Two qubits with XX coupling, and two modes with bond and anisotropic coupling

With Pauli matrices X, Y, Z and untruncated oscillators a and b, in units of a's quantum,
H = 0.25(Z₁ + Z₂) + 0.5X₁X₂ + a†a + b†b + 0.6X₁X₂(a + a†) + [(0.5X₁ − 0.25iY₁ + 0.25X₂ − 0.125iY₂)b† + h.c.].
Bound the ground energy E from below, by sums of squares and by constraints on the ground state's moments.

Bounds are rounded outwards (lower ones down, upper ones up). Gaps and percentages come from the printed numbers, unless stated otherwise.

H is real and commutes with Z₁Z₂(−1)^(b†b). A Ritz state with up to 8 quanta gives E ≤ −1.03606310, which is S ≈ 0.329 below the uncoupled level at −0.707. Dropping the squares A†A with A = 0.6X₁X₂ + a and A†A with A = 0.5X₁ − 0.25iY₁ + 0.25X₂ − 0.125iY₂ + b leaves −0.750625 + 0.1875Z₂ + 0.25X₁X₂ − 0.0625Y₁Y₂, so E ≥ −1.1151, a gap of 0.24 S.

Any other squares A†A may be dropped too, if what remains acts on the qubits alone. Letting A combine a, a†, b, b† and qubit operators of the same symmetry gives −1.0623, closing 67% of that gap. Further terms in A, the best pair first, with the runners-up in brackets:
Z₁X₂b and Z₁X₂b†: −1.0438, 90% closed (in their place, the pair with Z₁X₂a would reach about −1.0438 and that with iY₂b −1.0450).
Z₁a and Z₁a†: −1.0417, 93% closed (in their place, the pair with X₁Z₂b would reach about −1.0418 and that with X₁X₂a −1.0418).
X₁Z₂b and X₁Z₂b†: −1.0398, 95% closed (in their place, the pair with iY₁X₂a would reach about −1.0398 and that with Y₁Y₂a −1.0400).
iY₁X₂a and iY₁X₂a†: −1.0381, 97% closed (in their place, the pair with X₁X₂a would reach about −1.0383 and that with Z₁Z₂a −1.0393).
Z₁Z₂a and Z₁Z₂a†: −1.0374, 98% closed (in their place, the pair with Y₁Y₂a would reach about −1.0374 and that with iY₁b −1.0375).

Allowing every A that is linear in the oscillators is the same as minimizing ⟨H⟩ over moments of degree 2 with all ⟨A†A⟩ ≥ 0, and gives −1.03630. An eigenstate also has ⟨[H, O]⟩ = 0, which that optimum violates. Of the most violated cases, these four gain most, with shares from unrounded bounds:
[H, Z₂a] = −0.6iX₁Y₂ − Z₂a − iX₁Y₂a − 0.25(X₂ab − X₂b†a) − 0.5i(Y₂ab + Y₂b†a) − 1.2i(X₁Y₂a² + X₁Y₂a†a) has the mean 0.0051. Imposed alone, it closes 3.4% of what is left.
[H, Z₁a] = −0.6iY₁X₂ − Z₁a − iY₁X₂a − 0.5(X₁ab − X₁b†a) − i(Y₁ab + Y₁b†a) − 1.2i(Y₁X₂a² + Y₁X₂a†a) has the mean 0.0048. Imposed alone, it closes 2.6% of what is left.
[H, iX₁Y₂a] = −0.6Z₂ − Z₂a + 0.5(X₁X₂a − Y₁Y₂a) − iX₁Y₂a − 1.2(Z₂a² + Z₂a†a) − 0.5(X₁Z₂ab + X₁Z₂b†a) + 0.5i(Z₁Y₂ab − Z₁Y₂b†a) has the mean 0.0052. Imposed alone, it closes 1.3% of what is left.
[H, iY₁X₂a] = −0.6Z₁ − Z₁a + 0.5(X₁X₂a − Y₁Y₂a) − iY₁X₂a − 1.2(Z₁a² + Z₁a†a) + 0.25i(Y₁Z₂ab − Y₁Z₂b†a) − Z₁X₂ab − Z₁X₂b†a has the mean 0.0048. Imposed alone, it closes under 1% of what is left.
A ground state has ⟨O†[H, O]⟩ ≥ 0 as well, since O cannot lower its energy. The cases that limit the fourth moments are
O = a²: ⟨1.2X₁X₂a†²a + 2a†²a²⟩ ≤ 0.
O = ab: ⟨0.5X₁a†b†a − 0.25iY₁a†b†a + 0.25X₂a†b†a − 0.125iY₂a†b†a + 0.6X₁X₂a†b†b + 2a†b†ab⟩ ≤ 0.
O = b²: ⟨X₁b†²b − 0.5iY₁b†²b + 0.5X₂b†²b − 0.25iY₂b†²b + 2b†²b²⟩ ≤ 0.

In the table O runs over the products whose commutator fits the degree, and ⟨Oᵢ†[H, Oⱼ]⟩ is a positive matrix.
constraints | moments | lower bound | gap/S | time
degree 2: squares | 65 | −1.03630 | 7.2e-4 | 10 ms
and [H, O] | 65 | −1.03620 | 4.2e-4 | 20 ms
and O†[H, O] | 65 | −1.03620 | 4.2e-4 | 30 ms
degree 4: squares alone | 291 | −1.03630 | 7.2e-4 | 0.2 s
and O†[H, O] for O = a², ab, b² | 291 | −1.036074 | 3.3e-5 | 0.1 s
and [H, O] | 291 | −1.0360684 | 1.6e-5 | 0.2 s
and O†[H, O] | 291 | −1.03606312 | 6.1e-8 | 0.7 s
Squares of degree 4 alone gain nothing, as their quartic terms cannot cancel. The solver's residuals are bounded with the ground state's ‖aᵏψ‖ ≤ 0.6ᵏ and ‖bᵏψ‖ ≤ 1.125ᵏ, which follow from taking those powers for O. Maximizing ⟨H⟩ under the last row's constraints gives E ≤ −1.0360579 with no trial state.

With ⟨H⟩ held below the Ritz bound, the sixth row encloses these moments of the equal mixture of ground states:
moment | first row's optimum (uncertified) | proved
⟨Z₁⟩ | −0.413 | [−0.4122, −0.4120]
⟨Z₂⟩ | −0.371 | [−0.3708, −0.3706]
⟨X₁X₂⟩ | −0.887 | [−0.8883, −0.8881]
⟨X₁b⟩ | −0.171 | [−0.1714, −0.1713]
⟨iY₁b⟩ | −0.013 | [−0.0134, −0.0132]
⟨X₂b⟩ | 0.190 | [0.1910, 0.1911]
⟨iY₂b⟩ | −0.091 | [−0.0903, −0.0901]
⟨X₁X₂a⟩ | −0.524 | [−0.5232, −0.5230]
⟨a²⟩ | 0.314 | [0.3138, 0.3139]